Beyond T2 with three-electron density matrices: FAlN⁻, (8e, 8o)

The model geometry is linear, with these bond lengths in Å: Al–N 1.69; Al–F 1.71. H is the Coulomb Hamiltonian of 8 electrons in the 8 natural orbitals of a ¹A₁ CASSCF/cc-pVDZ solution, with 11 inner orbitals (7 a₁, 2 b₁, 2 b₂) kept full. This finite model is defined by its integrals in double precision, and its lower bounds say nothing about the continuum.

Orbitals (C2v labels; main atomic weights; outer means beyond the valence shells):
1 (a₁): mainly s (σ); N 2s 84%, Al 3p 12%
2 (b₁), 3 (b₂): π(Al–N); N 2p 67%, Al 3p 30%
4 (a₁): σ(Al–N); N 2p 61%, Al 3s 33%
5 (a₁): σ*(Al–N); Al 3s 49%, N 2p 36%
6 (b₁), 7 (b₂): π*(Al–N); Al 3p 57%, N 2p 32%, non-valence 10%
8 (a₁): partly outer N sσ

The determinant Φ with occupations |22220000⟩ lies at −395.7312 hartree. E is H's lowest singlet eigenvalue, in millihartree (mEh) from there, and −E will be called the correlation energy. How much of the gap that the two-electron conditions leave do the four three-electron conditions close, and which of them matter?

Energy bounds are rounded outwards (lower ones down, upper ones up). The gaps and percentages that follow come from the printed numbers, except the last sentence's shares, which are rounded to add up to 100%.

⟨H⟩ is linear in the one- and two-electron density matrices (the moments), so its minimum under conditions that every state obeys is a lower bound, here certified in interval arithmetic. The minimizing moments are called the optimum. With annihilators a, occupations n = a†a and their total N, ⟨B†B⟩ ≥ 0 for any linear combination B of monomials aa (D), a†a† (Q) or a†a (G). For aaa (T1) or a†aa (T2), the three-electron terms cancel in ⟨B†B + BB†⟩ ≥ 0. The moments are spin-invariant, and obey the sum rules ⟨X(N − 8)⟩ = ⟨XS_z⟩ = 0 for X = 1 or a†a.

Full CI (492 ¹A₁ functions) gives a state Ψ with the leading weights |22220000⟩ 0.876, |21211100⟩ 0.019, |22111010⟩ 0.019, |21120110⟩ 0.016, |22202000⟩ 0.015, |20220200⟩ 0.014. Ψ proves E ≤ −176.4997 and is numerically exact, so a lower bound's gap to that is its own slack. With two-electron moments alone:
conditions | E ≥ | gap | gap over −E | seconds
DQG | −193.26 | 16.7603 | 9.5% | 0.2
DQG+T1 | −186.09 | 9.5903 | 5.4% | 0.4
DQG+T1+T2 | −178.179 | 1.6793 | 0.95% | 2.2

T1 and T2 each ask only that a sum of two squares be positive. With three-electron moments as further unknowns, each square can be held positive alone: ⟨B†B⟩ ≥ 0 for B of type aaa (D3) and a†a†a† (Q3), which add up to T1, and a†aa (E3) and a†a†a (F3), which add up to T2. The sum rules, now also with X = a†a†aa, tie the 56 electron triples to the 28 pairs. The unknowns grow from 352 to 4,488, and the new conditions are matrices of these sizes, by spatial symmetry.
operators | a₁ | a₂ | b₁ | b₂
D3, Q3, spin 1/2 | 52 | 32 | 42 | 42
D3, Q3, spin 3/2 | 12 | 16 | 14 | 14
E3, F3, spin 1/2 | 160 | 96 | 128 | 128
E3, F3, spin 3/2 | 64 | 48 | 56 | 56

Each line below adds some of them to DQG+T1+T2. An eigenvalue is the least value of a condition's mean square over B with coefficients of norm 1, and the last column has those below −10⁻⁵ of the conditions left out, at the optimum found. That optimum is uncertified. Its three-electron moments do not enter ⟨H⟩ and need not be unique, so one violated inequality can sometimes be mended at no cost, even where the whole condition cannot.
added | E ≥ | gap over −E | share of the DQG+T1+T2 gap closed | seconds | eigenvalues
D3 and Q3 | −178.179 | 0.95% | 0% | 59 | E3 −0.012, F3 −0.012
E3 | −176.902 | 0.23% | 76% | 68 | D3 −0.00002, Q3 −0.00044, F3 −0.0010
F3 | −176.830 | 0.19% | 80% | 63 | D3 −0.00041, Q3 −0.00003, E3 −0.00087
E3 and F3 | −176.6712 | 0.097% | 90% | 70 | D3 −0.00002, Q3 −0.00002
all four | −176.6701 | 0.097% | 90% | 73 | –

With D3 and Q3, the optimum violates F3, for example on orbitals 2, 3 [π(Al–N)], 4 [σ(Al–N)], 5 [σ*(Al–N)] and 6, 7 [π*(Al–N)]. Take B₁ = a†₂↑a†₃↑a₅↓, B₂ = a†₂↑a†₄↑a₇↓ and B₃ = a†₃↑a†₄↑a₆↓.
rounded mean of | Ψ | optimum
B₁†B₁ = (1−n₂↑)(1−n₃↑)n₅↓ = n₅↓ − n₂↑n₅↓ − n₃↑n₅↓ + n₂↑n₃↑n₅↓ | 0.00151 | 0.00078
B₂†B₂ = (1−n₂↑)(1−n₄↑)n₇↓ | 0.00143 | 0.00059
B₃†B₃ = (1−n₃↑)(1−n₄↑)n₆↓ | 0.00143 | 0.00059
B₁†B₂ = −(1−n₂↑)a†₄↑a†₅↓a₇↓a₃↑ | −0.00022 | −0.00047
B₁†B₃ = (1−n₃↑)a†₄↑a†₅↓a₆↓a₂↑ | −0.00022 | −0.00047
B₂†B₃ = −(1−n₄↑)a†₃↑a†₇↓a₆↓a₂↑ | −0.00010 | −0.00033
For B = B₁ + B₂ + B₃, the last column gives ⟨B†B⟩ = 0.00078 + 0.00059 + 0.00059 − 2×0.00047 − 2×0.00047 − 2×0.00033 = −0.00058, against 0.00329 in Ψ. T2 lets this pass, because the optimum's ⟨BB†⟩ is about 2.7, which makes up for it. Imposing this 3×3 block alone gains next to nothing.

With E3, the optimum violates F3, for example on orbitals 1 [mainly s (σ)], 2 [π(Al–N)], 4 [σ(Al–N)], 6 [π*(Al–N)] and 8 [partly outer N sσ]. Take B₁ = a†₄↑a†₈↑a₆↓, B₂ = a†₁↑a†₂↑a₄↓ and B₃ = a†₁↑a†₄↑a₂↓.
rounded mean of | Ψ | optimum
B₁†B₁ = (1−n₄↑)n₆↓(1−n₈↑) = n₆↓ − n₄↑n₆↓ − n₆↓n₈↑ + n₄↑n₆↓n₈↑ | 0.010561 | 0.010816
B₂†B₂ = (1−n₁↑)(1−n₂↑)n₄↓ | 0.000507 | 0.000454
B₃†B₃ = (1−n₁↑)n₂↓(1−n₄↑) | 0.000509 | 0.000449
B₁†B₂ = a†₆↓a₈↑a₄↑a†₁↑a†₂↑a₄↓ = −a†₁↑a†₂↑a†₆↓a₈↑a₄↓a₄↑ | −0.000383 | −0.000412
B₁†B₃ = −(1−n₄↑)a†₁↑a†₆↓a₈↑a₂↓ | −0.001832 | −0.001880
B₂†B₃ = −(1−n₁↑)a†₄↑a†₄↓a₂↓a₂↑ | −0.000073 | −0.000207
For B = B₁ + 3B₂ + 5B₃, the last column gives ⟨B†B⟩ = 0.010816 + 9×0.000454 + 25×0.000449 − 6×0.000412 − 10×0.001880 − 30×0.000207 = −0.001355, against 0.005041 in Ψ. T2 lets this pass, because the optimum's ⟨BB†⟩ is about 0.66, which makes up for it. Imposing this 3×3 block alone gains next to nothing.

The optima can be compared with Ψ. In this selection, n with no arrow counts both spins, and S is an orbital's spin.
rounded mean of | Ψ | all four | DQG+T1+T2 | DQG
n₁ | 1.982 | 1.982 | 1.982 | 1.974
n₂, n₃ | 1.919 | 1.918 | 1.915 | 1.907
n₄ | 1.912 | 1.911 | 1.909 | 1.901
n₅ | 0.090 | 0.090 | 0.092 | 0.105
n₆, n₇ | 0.082 | 0.083 | 0.085 | 0.092
n₈ | 0.015 | 0.015 | 0.015 | 0.022
a†₅↑a†₅↓a₄↓a₄↑ | −0.129 | −0.129 | −0.130 | −0.107
a†₆↑a†₆↓a₂↓a₂↑ | −0.126 | −0.126 | −0.128 | −0.119
a†₅↑a†₅↓a₂↓a₂↑ | −0.029 | −0.029 | −0.030 | −0.020
S₂·S₆ | −0.020 | −0.020 | −0.019 | −0.023
S₄·S₅ | −0.019 | −0.019 | −0.019 | −0.024

So −176.6701 ≤ E ≤ −176.4997. The three-electron conditions divide the gap by about 1.6793/0.1704 = 9.9, for 33 times the run time. What is left is the sum of the certificate's squares in Ψ. In the one found, before rounding, F3 holds 51%, E3 holds 48% and the others 1%.